Ground-state bootstrap of a triangle of double wells with a tail

On the whole of ℝ⁴, with ħ = 1, H = ½(p_x² + p_y² + p_z² + p_w²) + V and
  V = −2(x² + y² + z² + w²) + (x⁴ + y⁴ + z⁴ + w⁴) + 2xy + [(x − z)² + (y − z)² + (z − w)²] + 0.25(x + y + z + w).
Bound the ground energy E₀ on both sides.

Bounds, including derived ones, are rounded outwards (lower ones down, upper ones up). Widths and growth factors come from the printed numbers.

Expanded, V = x⁴ + y⁴ + z⁴ + w⁴ − x² + 2xy − 2xz − y² − 2yz + z² − 2zw − w² + 0.25x + 0.25y + 0.25z + 0.25w. The ground state is invariant under (x, y) → (y, x). The partial derivatives of V are
  V_x = 4x³ − 2x + 2y − 2z + 0.25
  V_y = 4y³ + 2x − 2y − 2z + 0.25
  V_z = 4z³ − 2x − 2y + 2z − 2w + 0.25
  V_w = 4w³ − 2z − 2w + 0.25
Stationarity, ⟨[H, O]⟩ = 0, gives
  O = xp_x: ⟨p_x²⟩ = 4⟨x⁴⟩ − 2⟨x²⟩ + 2⟨xy⟩ − 2⟨xz⟩ + 0.25⟨x⟩
  O = zp_z: ⟨p_z²⟩ = 4⟨z⁴⟩ − 2⟨xz⟩ − 2⟨yz⟩ + 2⟨z²⟩ − 2⟨zw⟩ + 0.25⟨z⟩
  O = wp_w: ⟨p_w²⟩ = 4⟨w⁴⟩ − 2⟨zw⟩ − 2⟨w²⟩ + 0.25⟨w⟩
  O = p_x: 4⟨x³⟩ − 2⟨x⟩ + 2⟨y⟩ − 2⟨z⟩ + 0.25 = 0
  O = p_z: 4⟨z³⟩ − 2⟨x⟩ − 2⟨y⟩ + 2⟨z⟩ − 2⟨w⟩ + 0.25 = 0
  O = xp_z − zp_x: −4⟨x³z⟩ + 4⟨xz³⟩ − 2⟨x²⟩ − 2⟨xy⟩ + 4⟨xz⟩ − 2⟨xw⟩ − 2⟨yz⟩ + 2⟨z²⟩ + 0.25⟨x⟩ − 0.25⟨z⟩ = 0
So E₀ = ⟨ε⟩, with ε = 3x⁴ + 3y⁴ + 3z⁴ + 3w⁴ − 2x² + 4xy − 4xz − 2y² − 4yz + 2z² − 4zw − 2w² + 0.375x + 0.375y + 0.375z + 0.375w.

Every state has ⟨O†O⟩ ≥ 0, and the ground state also has ⟨O†[H, O]⟩ ≥ 0, as O cannot lower its energy. For O = ∂_x + W, with a polynomial W, these are ⟨P⟩ ≥ 0 and ⟨N⟩ ≥ 0, where
  P = xV_x + W² − W_x, N = ½V_xx − 2WV_x + 0.5|∇W|², and likewise in the other variables.

From below:
  O = ∂_x + 0.2 + x + 0.7y − 0.5z − 0.1w − 0.2x² + 0.1y² − 0.1z² − 0.1w²: P₁ = 4.04x⁴ − 0.04x²y² + 0.04x²z² + 0.04x²w² + 0.01y⁴ − 0.02y²z² − 0.02y²w² + 0.01z⁴ + 0.02z²w² + 0.01w⁴ − 0.4x³ − 0.28x²y + 0.2x²z + 0.04x²w + 0.2xy² − 0.2xz² − 0.2xw² + 0.14y³ − 0.1y²z − 0.02y²w − 0.14yz² − 0.14yw² + 0.1z³ + 0.02z²w + 0.1zw² + 0.02w³ − 1.08x² + 3.4xy − 3xz − 0.2xw + 0.53y² − 0.7yz − 0.14yw + 0.21z² + 0.1zw − 0.03w² + 1.05x + 0.28y − 0.2z − 0.04w − 0.96
  O = ∂_y + 0.2 + 0.7x + y − 0.5z − 0.1w + 0.1x² − 0.2y² − 0.1z² − 0.1w²: P₂ = 0.01x⁴ − 0.04x²y² − 0.02x²z² − 0.02x²w² + 4.04y⁴ + 0.04y²z² + 0.04y²w² + 0.01z⁴ + 0.02z²w² + 0.01w⁴ + 0.14x³ + 0.2x²y − 0.1x²z − 0.02x²w − 0.28xy² − 0.14xz² − 0.14xw² − 0.4y³ + 0.2y²z + 0.04y²w − 0.2yz² − 0.2yw² + 0.1z³ + 0.02z²w + 0.1zw² + 0.02w³ + 0.53x² + 3.4xy − 0.7xz − 0.14xw − 1.08y² − 3yz − 0.2yw + 0.21z² + 0.1zw − 0.03w² + 0.28x + 1.05y − 0.2z − 0.04w − 0.96
  O = ∂_z + 0.4 − 0.5x − 0.5y + 1.8z − 0.8w − 0.2z² − 0.2w²: P₃ = 4.04z⁴ + 0.08z²w² + 0.04w⁴ + 0.2xz² + 0.2xw² + 0.2yz² + 0.2yw² − 0.72z³ + 0.32z²w − 0.72zw² + 0.32w³ + 0.25x² + 0.5xy − 3.8xz + 0.8xw + 0.25y² − 3.8yz + 0.8yw + 5.08z² − 4.88zw + 0.48w² − 0.4x − 0.4y + 2.09z − 0.64w − 1.64
  O = ∂_w + 0.5 − 0.1x − 0.1y − 0.8z + w − 0.2z² − 0.3w²: P₄ = 0.04z⁴ + 0.12z²w² + 4.09w⁴ + 0.04xz² + 0.06xw² + 0.04yz² + 0.06yw² + 0.32z³ − 0.4z²w + 0.48zw² − 0.6w³ + 0.01x² + 0.02xy + 0.16xz − 0.2xw + 0.01y² + 0.16yz − 0.2yw + 0.44z² − 3.6zw − 1.3w² − 0.1x − 0.1y − 0.8z + 1.85w − 0.75
  ε − 0.5P₁ − 0.5P₂ − 0.5P₃ − 0.5P₄ = 0.975x⁴ + 0.04x²y² − 0.01x²z² − 0.01x²w² + 0.975y⁴ − 0.01y²z² − 0.01y²w² + 0.95z⁴ − 0.12z²w² + 0.925w⁴ + 0.13x³ + 0.04x²y − 0.05x²z − 0.01x²w + 0.04xy² + 0.05xz² + 0.04xw² + 0.13y³ − 0.05y²z − 0.01y²w + 0.05yz² + 0.04yw² + 0.1z³ + 0.02z²w + 0.02zw² + 0.12w³ − 1.855x² + 0.34xy − 0.33xz − 0.13xw − 1.855y² − 0.33yz − 0.13yw − 0.97z² + 0.14zw − 1.56w² − 0.04x − 0.04y − 0.07z − 0.19w + 2.155
This is −1.3 plus a sum of squares, whose exact Gram matrix has size 9.
Hence E₀ ≥ −1.3.

From above:
  O = ∂_x + 2.3x + 0.3y − 0.1z − 0.1w: N₅ = −18.4x⁴ − 2.4x³y + 0.8x³z + 0.8x³w + 15.2x² − 8xy + 8.8xz − 0.4xw − 1.2y² + 1.6yz + 0.4yw − 0.4z² − 0.4zw − 1.15x − 0.15y + 0.05z + 0.05w + 1.7
  O = ∂_y + 0.3x + 2.3y − 0.1z − 0.1w: N₆ = −2.4xy³ − 18.4y⁴ + 0.8y³z + 0.8y³w − 1.2x² − 8xy + 1.6xz + 0.4xw + 15.2y² + 8.8yz − 0.4yw − 0.4z² − 0.4zw − 0.15x − 1.15y + 0.05z + 0.05w + 1.7
  O = ∂_z − 0.1x − 0.1y + 3.1z − 0.2w: N₇ = 0.8xz³ + 0.8yz³ − 24.8z⁴ + 1.6z³w − 0.4x² − 0.8xy + 12.8xz − 1.2xw − 0.4y² + 12.8yz − 1.2yw − 6.4z² + 13.2zw − 0.8w² + 0.05x + 0.05y − 1.55z + 0.1w + 5.835
  O = ∂_w − 0.1x − 0.1y − 0.2z + 2.7w: N₈ = 0.8xw³ + 0.8yw³ + 1.6zw³ − 21.6w⁴ − 0.4xz − 0.4xw − 0.4yz − 0.4yw − 0.8z² + 10zw + 16.8w² + 0.05x + 0.05y + 0.1z − 1.35w + 2.675
  −ε − 0.194N₅ − 0.194N₆ − 0.15N₇ − 0.159N₈ + 0.072V_x + 0.072V_y + 0.066V_z + 0.018V_w = 0.5696x⁴ + 0.4656x³y − 0.1552x³z − 0.1552x³w + 0.4656xy³ − 0.12xz³ − 0.1272xw³ + 0.5696y⁴ − 0.1552y³z − 0.1552y³w − 0.12yz³ − 0.1272yw³ + 0.72z⁴ − 0.24z³w − 0.2544zw³ + 0.4344w⁴ + 0.288x³ + 0.288y³ + 0.264z³ + 0.072w³ − 0.656x² − 0.776xy + 0.126xz + 0.2436xw − 0.656y² + 0.126yz + 0.2436yw − 0.7576z² + 0.5852zw − 0.5512w² − 0.27025x − 0.27025y − 0.3698z − 0.36275w − 1.903175
This is −3.3 plus a sum of squares, whose exact Gram matrix has size 15.
Hence E₀ ≤ 3.3.

Give weight 1 to x, y, z and w and weight 2 to each momentum. Both conditions, for all O up to a total weight, and stationarity, for products of two such O, form a semidefinite program in the moments. Its least and greatest ⟨H⟩ bound E₀, and its duals are checked exactly. The width between the bounds is relative to the zero-point energy, E₀ − min V ≈ 4.57.

constraints | free moments | lower | upper | width | seconds
⟨V⟩ with position moments only | 45 | −3.3345 | none | — | 0.04
weight 2, without ⟨O†[H, O]⟩ ≥ 0 | 39 | −0.86 | none | — | 0.09
weight 2 (19 operators) | 63 | −0.86 | 2.93 | 0.83 | 0.2
weight 3 (55 operators) | 235 | 1.153 | 1.80 | 0.14 | 7

Trial states give E₀ ≤ 1.60 (Hartree product) and E₀ ≤ 1.237 (20 oscillator states a variable).

With constraints left out at weight 3, each bound's distance from the opposite end of the best interval, [1.153, 1.237], grows by the factor in brackets:

restriction | lower | upper
no O above weight 2 mixes variables | 1.11 (×1.5) | 1.94 (×1.2)
no O above weight 2 mixes three variables | 1.152 (×1.0) | 1.80 (×1.0)
⟨O†O⟩ only without momenta | −2.39 (×43) | 2.61 (×2.3)
no O of weight 3 acts on x or y | −0.06 (×15) | 2.35 (×1.9)
no O of weight 3 acts on w | 0.74 (×5.9) | 2.10 (×1.5)

The same constraints bound other means. The further columns are uncertified.

mean of | certified at weight 3 | a loose optimum at weight 2, without ⟨O†[H, O]⟩ ≥ 0 | Hartree product state
x | [−0.38, 0.03] | −0.028 | −0.35
z | [−0.54, −0.001] | −0.047 | −0.54
w | [−0.61, 0.02] | −0.038 | −0.60
x² | [0.43, 0.73] | 1.01 | 0.46
z² | [0.31, 0.55] | 0.62 | 0.48
w² | [0.44, 0.71] | 0.92 | 0.62
xy | [−0.47, 0.06] | −0.56 | 0.12
zw | [0.16, 0.43] | 0.51 | 0.32
yw | [0.03, 0.28] | 0.22 | 0.21

The covariance of x and y is in [−0.62, 0.08], which leaves its sign open. O = x − y + 0.03x² + 0.06xz + 0.04xw − 0.03y² − 0.06yz − 0.04yw − 0.15x³ + 0.15y³ has zero mean, ⟨O[H, O]⟩ ≤ 0.6928 and ⟨O²⟩ ≥ 0.4945, so E₁ − E₀ ≤ 1.402 (diagonalization gives 0.656).